Consistent marginals for a spin-½ chain with XZX, XZ and ZX terms

Each site n ∈ ℤ has a spin ½, with Pauli matrices Xₙ, Yₙ, Zₙ, and

H = Σₙ [−XₙZₙ₊₁Xₙ₊₂ − 1.5 (XₙZₙ₊₁ + ZₙXₙ₊₁)].

Bound the ground-state energy per site, e, by requiring a cluster's density matrix to look translation invariant.

Gaps and percentages come from the printed, rounded numbers, unless stated otherwise.

On sites 1, 2, 3, sharing each term equally among its copies gives

K = −X₁Z₂X₃ − (3/4) (X₁Z₂ + X₂Z₃ + Z₁X₂ + Z₂X₃),

whose translates add up to H. The lowest of the 8 levels of K is −(2 + 3√2)/2 ≈ −3.1213. So e ≥ −3.122 (bounds are verified and rounded outwards). Averaged over translations, the true state has the same reduced density matrix (marginal) on sites 1, 2 and on 2, 3, and minimizing ⟨K⟩ under that condition raises the bound to −2.710. To see what matters, each row below requires one more operator to have the same mean on all its copies in the cluster. Each was picked for its gain and simplicity, from up to 13 tried at that step.

operator | copies' means in the previous optimal density matrix | e ≥ | part of the full gain so far | lost if only this row is dropped (from unrounded values)
Xₙ | 0.71, 0.00, 0.71 | −2.891 | 56% | 61%
XₙZₙ₊₁ | 0.47, 0.88 | −2.775 | 84% | 2%
Zₙ | 0.48, 0.34, 0.62 | −2.720 | 98% | 7%
ZₙXₙ₊₁ | 0.74, 0.60 | −2.710 | 100% | 2%

The multipliers of these conditions add terms that cancel between translates. Rounded, they give the certificate

K′ = −X₁Z₂X₃ − X₁Z₂ − 0.5 X₂Z₃ − 0.5 Z₁X₂ − Z₂X₃ + 0.6 X₁ − 1.2 X₂ + 0.6 X₃ + 0.2 Z₁ − 0.4 Z₂ + 0.2 Z₃.

The lowest of the 8 levels of K′ is −2.7281. So e ≥ −2.729. The last row's −2.710 uses the multipliers before rounding, in a separate certificate.

Matrix-product states of bond dimension χ give e ≤ −2.4885 (χ = 2), −2.49151 (χ = 4) and −2.49153 (χ = 8 to 32). The best product state found has −2.00000, so the correlation energy is about 0.49153. The table's three lower bounds impose no condition, equal means for the terms of H, and equal marginals. The gap from the third to −2.49153 is given relative to the correlation energy.

cluster | states | no condition | terms of H | marginals | gap | time
1, 2, 3 | 8 | −3.122 | −3.122 | −2.710 | 44% | 0.4 s
1…4 | 16 | −2.733 | −2.682 | −2.525 | 6.8% | 0.02 s
1…5 | 32 | −2.710 | −2.574 | −2.4957 | 0.85% | 0.04 s
1…6 | 64 | −2.641 | −2.528 | −2.4954 | 0.79% | 0.1 s
1…7 | 128 | −2.624 | −2.510 | −2.49219 | 0.13% | 3 s

Hence −2.49219 ≤ e ≤ −2.49153. The lower bound comes from the marginals on sites 1…7, by a separate certificate that is not printed. On sites 1…7, operators outside H close 96% of the gap left at −2.510.

uncertified mean | optimum on 3 spins | on 7 | trial state
XₙZₙ₊₁Xₙ₊₂ | 0.712 | 0.673 | 0.675
XₙZₙ₊₁ | 0.666 | 0.606 | 0.606
ZₙXₙ₊₁ | 0.666 | 0.606 | 0.606
Xₙ | 0.482 | 0.568 | 0.569
Zₙ | 0.461 | 0.457 | 0.454

The optimum has entropy under 0.01 bits on sites 1, 2, 3 but 0.65 on 1, 2, a drop that no translation-invariant state can have. On 1…7 the drop is 0.17 bits.

With coefficient g on O = ZₙXₙ₊₁, equal marginals within sites 1…6 and freshly optimized trial states with χ ≤ 16 give:

g | e ≥ | e ≤ | product state | gap | ⟨O⟩ at the optimum | in the trial state
−0.375 | −1.82275 | −1.82206 | −1.43750 | 0.18% | 0.582 | 0.580
−0.75 | −2.0434 | −2.0419 | −1.6250 | 0.36% | 0.594 | 0.592
−1.5 | −2.4954 | −2.49153 | −2.00000 | 0.79% | 0.610 | 0.606
−2.25 | −2.9565 | −2.9487 | −2.3750 | 1.4% | 0.619 | 0.613
−3 | −3.424 | −3.410 | −2.750 | 2.1% | 0.626 | 0.618